Branching on symmetry in a 2-RDM bound: 7 electrons in 6 orbitals of Cr(SH)₂⁺

Cr(SH)₂⁺, linear at the metal. It lies in the yz plane. We keep 7 electrons in 6 localized ROHF/def2-SVP orbitals of the quartet, and freeze the other 50. Filled in the mean field: 1 = d(Cr), 2 = px(S2) − px(S4). Half filled: 3 = px(S2) + px(S4), 4 = dyz(Cr), 5 = d′(Cr). Empty: 6 = dxy(Cr).

H = Σ h_pq E_pq + ½ Σ (pq|rs)(E_pq E_rs − δ_qr E_ps), where E_pq = a_p†a_q + b_p†b_q, and a and b annihilate up and down electrons. Our bounds are for this finite model, defined by these rounded integrals, with h_pq = h_qp, (pq|rs) = (qp|rs) = (rs|pq) and all others zero. All energies are in millihartree.
h11 = −3632, h22 = −2095, h33 = −1965, h44 = −3632, h55 = −3490, h66 = −3413, h15 = 14, h26 = 475
(11|11) = 785, (11|22) = 263, (11|33) = 232, (11|44) = 716, (11|55) = 679, (11|66) = 677, (22|22) = 285, (22|33) = 285, (22|44) = 267, (22|55) = 261, (22|66) = 275, (33|33) = 289, (33|44) = 237, (33|55) = 233, (33|66) = 246, (44|44) = 783, (44|55) = 708, (44|66) = 667, (55|55) = 703, (55|66) = 640, (66|66) = 669
(12|12) = 2, (13|13) = 1, (14|14) = 33, (15|15) = 33, (16|16) = 23, (23|23) = 155, (24|24) = 2, (25|25) = 2, (26|26) = 42, (35|35) = 1, (36|36) = 18, (45|45) = 17, (46|46) = 27, (56|56) = 21
(11|15) = −4, (11|26) = −126, (22|15) = 3, (22|26) = 7, (33|15) = 2, (33|26) = 17, (44|15) = −13, (44|26) = −121, (55|15) = −5, (55|26) = −115, (66|15) = 12, (66|26) = −118
(12|16) = −6, (12|56) = 2, (13|35) = 1, (14|45) = 3, (15|26) = −3, (16|25) = 1, (16|56) = −7, (23|36) = 48, (24|46) = −7, (25|56) = −5

We want a narrow window on the energy E of the lowest quartet. Does symmetry help more than further positivity conditions? The variational 2-RDM (two-electron reduced density matrix) lower bound, or bootstrap, is a semidefinite program. Its unknowns are the one- and two-body moments (expectation values), and it minimizes ⟨H⟩ under conditions that the true state meets. The moments that it finds, the minimizer, need not be those of any state. They can be taken real, and averaged over spin rotations and the changes of orbitals' signs that leave H unchanged. For an open shell, averaging over rotations makes the program smaller but the bound weaker. We start with the sum rules ⟨N⟩ = 7, ⟨E_pq N⟩ = 7⟨E_pq⟩ and ⟨S²⟩ = 15/4, and with ⟨O†O⟩ ≥ 0 for every O that removes two electrons (the P condition), adds two (Q) or moves one (G). Our plan from the start is to branch on a symmetry. In the first step we compare that with some cheap conditions, and then we set a target for the gap. At each later step we try further conditions, going on to larger ones, up to a limit, if none gains much. We shortlist them by their results, and from that list keep the cheapest that meets the target, or else the cheapest that gains at least nine tenths as much as the best.

For orbital 1, say, α1 = a1†a1, β1 = b1†b1, α1′ = 1 − α1, n1 = E11, m1 = 2 − n1, q1 = n1 − 1, S1 is its spin, and s1 projects on single occupation. A configuration lists the number of electrons in each orbital. The upper bound comes from a trial state, here the lowest quartet eigenvector, at −12700.701. Its main configurations, with their weights rounded down, are 112111 66.7%, 122110 31.2%, 120112 1.7%, 102112 0.22%, 212101 0.04%. Numbers are computed in floating point unless they are called proved. Proved bounds are rounded outwards. Unproved energies and gains can be off by 1 in their last digit, as we round them so that they add up. Working uses the printed numbers, an expectation value given without working uses the unrounded moments, and a 0 may be a small number rounded.

Step 1. P, Q and G give −12708.962, which leaves a gap of 8.261. We show a few of the moments, rounded, in units of 10⁻⁴. We mostly pick ones that differ a lot from the trial state's, or that a test below depends on.
moment | meaning | trial state | minimizer
m2 | holes in orbital 2 | 6722 | 6272
m3 | holes in orbital 3 | 344 | 1039
S2·S5 | spin correlation of orbital 2 and d′(Cr) | −1980 | −1642
S2·S6 | spin correlation of orbital 2 and dxy(Cr) | −3521 | −4417
S3·S4 | spin correlation of orbital 3 and dyz(Cr) | 0 | 231
E62 | an electron from orbital 2 to dxy(Cr) | −5215 | −5378
E23E63 | electrons from orbital 3 to orbital 2 and from orbital 3 to dxy(Cr) | −1336 | −1720
Against the trial state, the minimizer changes the terms of H that move no electrons by +11.46. Among the others, it saves most on moving an electron from orbital 2 to dxy(Cr) (−14.10).

To find the numbered tests, we scan thousands of simple inequalities at the minimizer, and pick a few that it breaks, favouring short ones with a large estimated gain.

(1) W = 2 S2·S6 + S2·S4 vanishes unless orbital 2 has an unpaired electron. If only orbital 6 has one too, W ≥ −3/2, and if only 4 has, W ≥ −¾. If both have, W is ¾ in the quartet and −¾ ± ½√3 in the doublets. So, rounding down, W ≥ −(13/8) s2.
⟨(13/8) s2 + 2 S2·S6 + S2·S4⟩ = (13/8)(6054) + 2(−4417) + (−1973) ≈ −969, which is impossible. The trial state gives 1703. Mixing in 969/2672 ≈ 36% of the trial state would repair it, so alone it can close at most that much of the gap.

Erdahl's T1 condition is ⟨O†O + OO†⟩ ≥ 0 for any sum O of products of three annihilators. The three-body terms cancel. T2 is like T1, but for products of a creator followed by two annihilators. Braces limit O to some orbitals. Three sets in braces give the orbitals for each of O's three factors. Doublet or quartet limits O to that spin.
A condition's cost is its number of Lagrange multipliers: one for an equation or inequality, and r(r + 1)/2 for each spin block with r rows, which makes 2034 for P, Q and G. Its least eigenvalue is that of its matrix at the current minimizer, in the moments' units, with a row for each distinct product of operators. Its gain is the rise in the bound when we add it and solve again.
To search for good orbitals for a type of condition, we estimate the gains of many choices, solve with up to three of the most promising, and list the best. Other candidates may just take the orbitals of a numbered test. In all we solve with 11 conditions, and list 6.
condition | cost | least eigenvalue | gain
(1) alone | 1 | – | 0.484
T2 on {2,5} | 39 | −40 | 0.027
(1) for every choice of orbitals | 120 | – | 0.918
quartet T2 on {1,2,4}†{1,4,6}{2,4,6} | 171 | −397 | 1.110
quartet T1 | 210 | 93 | 0.000
T1 on {2,4,5,6} | 220 | −384 | 1.784

Now consider symmetry. Every term of H changes the number of electrons in {3}, {4}, {3,4}, {1,5} or {2,6} by an even amount, so an eigenstate can be taken to have a definite parity there, which is that of the number of singly occupied orbitals.
{3} is even in the trial state, which requires −s3 = 0. The minimizer has ⟨−s3⟩ = −503, which shows that it mixes in the other parity.
{4} is odd in the trial state, which requires −1 + s4 = 0. The minimizer has ⟨−1 + s4⟩ = −10000 + 9984 = −16, which shows that it mixes in the other parity.
{3,4} is odd in the trial state, which requires 1 − s3 − s4 = 0. The minimizer has ⟨1 − s3 − s4⟩ = 10000 − 503 − 9984 = −487, which shows that it mixes in the other parity.
{1,5} is even in the trial state, which requires s1 − s5 = 0. The minimizer has ⟨s1 − s5⟩ = 9792 − 9892 = −100, which shows that it mixes in the other parity.
{2,6} is even in the trial state, which requires s2 − s6 = 0. The minimizer has ⟨s2 − s6⟩ = 6054 − 6540 = −486, which shows that it mixes in the other parity.

We can ask that a few orbitals have a positive reduced density matrix, with only the electron numbers and spins that the other orbitals can complete. Its higher moments are new unknowns, shared with any other condition on those orbitals.
We can add the density matrix of such a set with both parities, or branch: solve once with only its even states and once with only its odd ones, and take the lower of the two bounds.
orbitals | both parities | even | odd | gain
{3} | −12708.962 | −12707.533 | −12669.200 | 1.429
{4} | −12708.962 | −12643.280 | −12708.926 | 0.036
{3,4} | −12708.933 | −12686.849 | −12708.043 | 0.919
{1,5} | −12708.938 | −12708.914 | −12666.878 | 0.048
{2,6} | −12708.961 | −12708.496 | −12672.091 | 0.466
As planned, we branch. Going by the table, we pick {3}, which gains less than the best of the conditions above, even though we put a low cap on their cost. Adding all of T1 instead would gain 3.760 at a cost of 2695. The odd branch is already above the trial state, so only the even one needs more work, and its gap is 6.832. We set a target of 1.5. From now on, a density matrix keeps only the states that can occur in that branch.

Step 2.
moment | meaning | trial state | minimizer
n6 | electrons in dxy(Cr) | 7066 | 6935
S2·S5 | spin correlation of orbital 2 and d′(Cr) | −1980 | −1551
S2·S6 | spin correlation of orbital 2 and dxy(Cr) | −3521 | −4441
S4·S6 | spin correlation of dyz(Cr) and dxy(Cr) | 1557 | 1704
E62 | an electron from orbital 2 to dxy(Cr) | −5215 | −5417

The negative eigenvalues of the whole T1 matrix, over spin orbitals, add up to −3769 in those units, with most weight on products of the orbitals 126 (21%), 246 (19%), 256 (17%) and 136 (4%). Those of T2 add up to −18758, led by 6†26 (9%), 2†26 (7%), 6†16 (6%) and 6†46 (6%).

(2) The spin of dyz(Cr) can couple to dxy(Cr) only while that holds one electron, and S4·S6 is −¾ in a singlet and ¼ in a triplet. So S4·S6 ≤ ¼ s6.
⟨¼ s6 − S4·S6⟩ = ¼(6439) − 1704 ≈ −94, which is impossible. The trial state gives 113. So alone it can close at most 94/207 ≈ 45% of the gap.

(3) W = 3 S2·S6 − 5 S4·S6 vanishes unless dxy(Cr) has an unpaired electron. If only orbital 2 has one too, W ≥ −9/4, and if only 4 has, W ≥ −5/4. If both have, W is −½ in the quartet and −3 or 4 in the doublets. So W ≥ −3 s6.
⟨3 s6 + 3 S2·S6 − 5 S4·S6⟩ = 3(6439) + 3(−4441) − 5(1704) = −2526, which is impossible. The trial state gives 1684. So alone it can close at most 2526/4210 ≈ 60% of the gap.

A density matrix has a row for each allowed state. Higher moments are chosen to make the least eigenvalue as large as possible, even where kept conditions share them.
We solve with 11 conditions, and list 9.
condition | cost | least eigenvalue | gain
(3) alone | 1 | – | 0.945
(2) alone | 1 | – | 0.209
T1 on {2}{6}{1,4,5} | 27 | −463 | 2.689
(2) for every choice of orbitals | 30 | – | 0.237
T2 on {3,4} | 39 | −59 | 0.053
quartet T2 on {2,4,6} | 45 | −209 | 0.237
density matrix of {2,4,6} | 55 | −95 | 2.184
T2 on {2,6}†{1,5}{2,6} | 172 | −625 | 2.635
T1 on {2,4,5,6} | 220 | −331 | 1.590
We keep T1 on {2}{6}{1,4,5}, and the gap falls to 4.143.

Step 3.
moment | meaning | trial state | minimizer
m3n6 | holes in orbital 3 times electrons in dxy(Cr) | 688 | 1269
m3q5 | holes in orbital 3 times excess electrons in d′(Cr) | 0 | 270
S2·S5 | spin correlation of orbital 2 and d′(Cr) | −1980 | −1517
S2·S6 | spin correlation of orbital 2 and dxy(Cr) | −3521 | −4042
E62 | an electron from orbital 2 to dxy(Cr) | −5215 | −5583

The negative eigenvalues of T1 add up to −2678, led by 355 (8%), 112 (8%), 126 (8%) and 256 (8%). Those of T2 add up to −10928, led by 2†26 (5%), 5†26 (4%), 2†25 (3%) and 6†56 (2%).

(4) An orbital that is empty or doubly occupied acts as a spin ½ (Anderson's pseudospin), which adding a pair flips. W = ¼[(n3 − 1)(n5 − 1) + (E35² + E53²)] is a product of the pseudospins of orbital 3 and d′(Cr). It is ¼ or −¾ if neither is singly occupied, and otherwise 0. So W ≥ −¾(1 − s5).
⟨¾(1 − s5) + W⟩ = ⟨¾ + ¼ q5 − ¾ s5 − ¼ m3q5 + ½ E53²⟩ = 7500 + ¼(−8) − ¾(9944) − ¼(270) + ½(−31) = −43, which is impossible. The trial state gives 3.2.

(5) X = α6 + β6 − α3′ takes integer values, so X(X − 1) ≥ 0.
⟨½X(X − 1)⟩ = ⟨α3′ − α3′α6 − α3′β6 + α6β6⟩ = 341 − 317 − 317 + 215 = −78, which is impossible. The trial state gives 22.5.

We solve with 12 conditions, and list 7.
condition | cost | least eigenvalue | gain
density matrix of {3,6} | 6 | −78 | 0.298
(5) for every choice of orbitals | 30 | – | 0.494
(4) for every choice of orbitals | 30 | – | 0.150
T1 on {2,3,6} | 37 | −151 | 0.578
T2 on {5,6} | 39 | −59 | 0.100
T1 on {3}{2,5,6}{2,5,6} | 51 | −151 | 0.771
T2 on {2,6}†{1,5}{2,6} | 172 | −407 | 1.215
We keep T2 on {2,6}†{1,5}{2,6}, and the gap falls to 2.928.

Step 4.
moment | meaning | trial state | minimizer
m3 | holes in orbital 3 | 344 | 653
m3n6 | holes in orbital 3 times electrons in dxy(Cr) | 688 | 1305
q1m3 | excess electrons in d(Cr) times holes in orbital 3 | 0 | −128
S2·S6 | spin correlation of orbital 2 and dxy(Cr) | −3521 | −3842
E23E63 | electrons from orbital 3 to orbital 2 and from orbital 3 to dxy(Cr) | −1336 | −1861
Against the trial state, the minimizer changes the terms of H that move no electrons by +7.42. Among the others, it saves most on moving two electrons from orbital 3 to orbital 2 and dxy(Cr) (−5.04), then an electron from orbital 2 to dxy(Cr) (−3.24).

The negative eigenvalues of T1 add up to −2512, led by 126 (9%), 366 (8%), 112 (8%) and 246 (8%). Those of T2 add up to −7273, led by 5†26 (4%), 2†26 (3%), 6†16 (3%) and 1†26 (3%).

(6) W = ¼[(n1 − 1)(n3 − 1) − (E13² + E31²)] is a product of the pseudospins of d(Cr) and orbital 3. It is ¼ or −¾ if neither is singly occupied, and otherwise 0. So W ≤ ¼(1 − s1).
⟨¼(1 − s1) − W⟩ = ⟨¼ − ¼ q1 − ¼ s1 + ¼ q1m3 + ½ E13²⟩ = 2500 − ¼(11) − ¼(9971) + ¼(−128) + ½(−15) = −35, which is impossible. The trial state gives 0.5.

(7) This tests the amplitude for moving an electron from orbital 2 to dxy(Cr) with the T1 operators u = a3a6b6, v = a2b2a3, w = a2a3b6 and x = b2a3a6, writing (u,v) for ⟨u†v + vu†⟩.
(u,u) = ⟨α3α6β6 + α3′α6′β6′⟩ = ⟨α3′ − α3′α6 − α3′β6 + α6β6⟩ = 326 − 326 − 326 + 275 = −51, which is already impossible
(v,v) = ⟨α2β2α3 + α2′β2′α3′⟩ = ⟨1 − α2′ − β2′ − α3′ + α2′β2′ + α2′α3′ + β2′α3′⟩ = 10000 − 3300 − 3300 − 326 + 58 + 0 + 0 = 3132
(w,w) = ⟨α2α3β6 + α2′α3′β6′⟩ = ⟨β6 + α2′α3′ − α2′β6 − α3′β6⟩ = 3626 + 0 − 366 − 326 = 2934
(x,x) = ⟨β2α3α6 + β2′α3′α6′⟩ = ⟨α6 + β2′α3′ − β2′α6 − α3′α6⟩ = 3626 + 0 − 366 − 326 = 2934
(u,v) = ⟨a6†b6†b2a2⟩ = −267
(u,w) = ⟨a6†a2α3′ − a6†a2β6⟩ = 0 − 82 = −82
(u,x) = ⟨−b6†b2α3′ + b6†b2α6⟩ = −0 + 82 = 82
(v,w) = ⟨−b6†b2 + b6†b2α2′ + b6†b2α3′⟩ = −(−2751) + 194 + 0 = 2945
(v,x) = ⟨a6†a2 − a6†a2β2′ − a6†a2α3′⟩ = −2751 − 194 − 0 = −2945
(w,x) = ⟨−a2†b6†b2a6⟩ = −2561
For O = 3u + 2v − w + x, (O,O) = 9(−51) + 4(3132) + 2934 + 2934 + 12(−267) − 6(−82) + 6(82) − 4(2945) + 4(−2945) − 2(−2561) = −2721, which is impossible. The trial state gives 18.2.

We solve with 10 conditions, and list 6.
condition | cost | least eigenvalue | gain
density matrix of {1,3} | 6 | −65 | 0.084
T1 on {3}{2,6}{2,6} | 11 | −182 | 1.270
(6) for every choice of orbitals | 30 | – | 0.159
T1 on {2,3,6} | 37 | −182 | 1.354
T2 on {1,3} | 39 | −57 | 0.066
T1 on {3}{2,5,6}{2,5,6} | 51 | −182 | 1.325
The last addition has raised the gain of T1 on {2,3,6} from 0.578 to 1.354. We keep T1 on {3}{2,6}{2,6}, and the gap falls to 1.658.

Step 5.
moment | meaning | trial state | minimizer
m3q4 | holes in orbital 3 times excess electrons in dyz(Cr) | 0 | 29
m3q5 | holes in orbital 3 times excess electrons in d′(Cr) | 0 | 145
S2·S4 | spin correlation of orbital 2 and dyz(Cr) | −2105 | −1931
S2·S5 | spin correlation of orbital 2 and d′(Cr) | −1980 | −1821
E23E63 | electrons from orbital 3 to orbital 2 and from orbital 3 to dxy(Cr) | −1336 | −1570

The negative eigenvalues of T1 add up to −2180, led by 246 (11%), 115 (10%), 155 (9%) and 126 (9%). Those of T2 add up to −6993, led by 5†26 (5%), 1†26 (4%), 4†26 (4%) and 2†55 (3%).

(8) X = α4 + β4 + α5 + β5 − α3′ − 1 takes integer values, so X(X − 1) ≥ 0.
⟨½X(X − 1)⟩ = ⟨1 + 2 α3′ − α4 − β4 − α5 − β5 − α3′α4 − α3′β4 − α3′α5 − α3′β5 + α4β4 + α4α5 + β4α5 + α4β5 + β4β5 + α5β5⟩ = 10000 + 2(231) − 5001 − 5001 − 5003 − 5003 − 123 − 123 − 152 − 152 + 3 + 3335 + 1670 + 1670 + 3335 + 18 = −65, which is impossible. The trial state gives 1.

We solve with 11 conditions, and list 6.
condition | cost | least eigenvalue | gain
density matrix of {3,4,5} | 25 | −18 | 0.110
T1 on {2,3,6} | 37 | −29 | 0.084
T2 on {2,5} | 39 | −42 | 0.029
T1 on {4}{2,3}{2,3,6} | 42 | −34 | 0.190
(8) for every choice of orbitals | 60 | – | 0.112
T2 on {1,2,5,6}†{4}{2,6} | 172 | −138 | 0.716
The last addition has cut the gain of T1 on {2,3,6} from 1.354 to 0.084. We keep T1 on {4}{2,3}{2,3,6}, and the gap falls to 1.468.

T2′ extends T2 by letting each of its two squares add its own single annihilators, on any of the same orbitals, to O.
That meets the target. Without branching, the same additions and the density matrix of {3} with both parities would leave 5.247. For comparison, the even branch would leave 1.612 with all of T1 at a cost of 2695, or 0.004 with all of T2′ at a cost of 30201.

For the member of the multiplet with Sz = S, which S₊ annihilates, instead of the average over rotations, P, Q and G alone would cost 5772 and leave an energy gap of 0.025.

For the conditions that we kept, the Lagrange multipliers write H as a constant plus terms with nonnegative expectation values (a sum-of-squares certificate, too long to print). Rounding them and the trial state, checking in exact arithmetic and rounding the result outwards proves that the odd branch is at least −12669.200, and that −12702.169 ≤ E ≤ −12700.700.
Evaluating the certificate in the trial state shows where the remaining gap is, rounded so as to add up: 0.085 in P, 0.158 in Q, 0.672 in G, 0.142 in T2 on {2,6}†{1,5}{2,6}, 0.001 in T1 on {3}{2,6}{2,6} and 0.410 in T1 on {4}{2,3}{2,3,6}. The other conditions have under 0.001 each.